A two-dimensional donor in a magnetic field B = 1

With a fixed charge and no spin, H = ½(p + A)² − 1/r, with A = (−½y, ½x), in effective atomic units. Enclose E, the lowest level with L_z = m = −2, in the 2D continuum.

Bounds, including intermediate ones, are rounded outwards (lower ones down, upper ones up), and each ε up to which W ≥ 0 is proved is rounded down. Gaps and percentages come from the printed numbers.

In this sector H = H₀ − 1/r with H₀ = ½p² + 0.125r² − 1. Its transverse frequency is 0.5. Its spectrum in the sector starts at E₀ = 3·0.5 − 1 = 0.5.

Dropping the diamagnetic term leaves the Coulomb level n = 5/2, so E ≥ −2/25 − 1. By the diamagnetic inequality, E ≥ −2. The tangent 0.125r² ≥ 0.866 − 1.5/r² turns |m| = 2 into 1 and n into 1.5, so E ≥ −0.3563. Giving 0.145p² to the attraction puts its level n = 5/2 at −0.08/0.29. Then H₀ − 0.145p² starts at 1.5·√0.71 − 1 ≥ 0.2639. Together, E ≥ −0.0120. From above, the trial function r² e^(−λr) with n = 5/2 has ⟨H⟩ = 0.5λ² − 0.4λ − 1 + 1.3125/λ², and λ = 1.4 gives E ≤ 0.0897.

To prove E ≥ ε, show that H − ε has no negative eigenvalue. For a share t of the kinetic energy, write H − ε = [t(p² + λ²)/2 − 1/r] + W. The bracket is diagonal in the Sturmians, which are Coulomb functions with the common exponent λ and ⟨1/r⟩ = 1. Its entries are tλn − 1, with n = radial nodes + |m| + ½, so only the first few are negative. If W ≥ 0, then W ≥ WP(PWP)⁻¹PW for any projector P (Aronszajn), and with P on a few Sturmians that leaves a finite matrix. For one function φ, with w = ⟨s, Wφ⟩ on each Sturmian s, the determinant changes sign, so that one negative eigenvalue is lifted, if ⟨φ, Wφ⟩ + Σw²/(tλn − 1) < 0. Sturmians left out of a table have w = 0.

Take t = 0.2571, λ = 1.5 and ε = 0.0035. Then H₀ − 0.12855p² starts at 1.5·√0.7429 − 1 ≥ 0.29287. That is at least ε + tλ²/2 = 0.2927375, so W ≥ 0. For the single Sturmian φ with n = 5/2,
  Wφ = [2.785875/r − 2.1285 + 0.125r²]φ.
The table has each operator's element between s and φ at λ = 1. By scaling, w is their sum with the weights −2.1285/1.5 = −1.419 and 0.125/1.5³ ≈ 0.037037, plus 2.785875 for s = φ.
s (n) | overlap | r² | w | tλn − 1 | w²/(tλn − 1)
5/2 | 5/2 | 105/4 | 0.21060 | −0.035875 | −1.2363
7/2 | −√5/2 | −63√5/4 | 0.28212 | 0.349775 | 0.22755
9/2 | 0 | 21√15/4 | 0.75308 | 0.735425 | 0.77116
11/2 | 0 | −3√35/4 | −0.16434 | 1.121075 | 0.024091
The last column and ⟨φ, Wφ⟩ = 0.21060 add up to −0.0029 < 0. That lifts the bracket's only negative entry, so E ≥ 0.0035.

Now P takes all Sturmians with n ≤ N. The upper bound is Rayleigh–Ritz's in the same shells, with its own λ, and both are checked in interval arithmetic.
N | functions | λ | t | lower | upper | gap/binding | seconds, given λ
5/2 | 1 | 1.6 | 0.2382 | 0.0043 | 0.090 | 0.17 | 0.01
7/2 | 2 | 2.1 | 0.1657 | 0.0046 | 0.024 | 0.039 | 0.01
9/2 | 3 | 1.7 | 0.2206 | 0.00548 | 0.0109 | 0.011 | 0.01
13/2 | 5 | 1.9 | 0.1905 | 0.005647 | 0.00595 | 6.1e-4 | 0.01
17/2 | 7 | 2.5 | 0.1267 | 0.005638 | 0.005710 | 1.5e-4 | 0.01
23/2 | 10 | 4 | 0.05642 | 0.0056885 | 0.00569457 | 1.2e-5 | 0.01
31/2 | 14 | 3 | 0.093 | 0.005694114 | 0.005694130 | 3.2e-8 | 0.009
λ and t are only roughly tuned in each row, so a row can do worse than an earlier bound. The binding energy obeys 0.494305870 ≤ E₀ − E ≤ 0.494305886, and relative gaps use its lower end. The earlier lower bounds fall short of the best upper one by 220% (free atom), 406% (diamagnetic inequality), 73% (tangent), 3.6% (shared kinetic energy) and 0.44% (one-function projection).

At N = 23/2 and λ = 4, a small t leaves more Sturmians with tλn < 1, and a large t makes W ≥ 0 fail sooner:
t | 1/(tλ) | W ≥ 0 is proved up to ε = | lower
0.006 | 41.7 | 0.4474 | none found
0.01 | 25.0 | 0.4124 | none found
0.03 | 8.33 | 0.2373 | 0.00558
0.05642 | 4.43 | 0.0057 | 0.0056885
0.11 | 2.27 | −0.4650 | −0.466

The best Ritz function's moments (uncertified), with the first trial's in brackets, are ⟨1/r⟩ ≈ 0.521 (0.560) and ⟨r²⟩ ≈ 5.06 (5.36).

Other levels, bounded the same way:
sector | level | lower | upper | level − E ≥ | ≤
m = 0 | 1 | −1.95516 | −1.95515 | −1.96086 | −1.96084
m = −1 | 1 | −0.20480 | −0.20479 | −0.21050 | −0.21048
m = −3 | 1 | 0.09665 | 0.09668 | 0.09095 | 0.09099

Varying B:
B | E₀ | binding at least | at most
0.35 | 0.175 | 0.30391 | 0.30392
0.7 | 0.35 | 0.41796 | 0.41797
1 | 0.5 | 0.49430 | 0.49431
1.4 | 0.7 | 0.58008 | 0.58011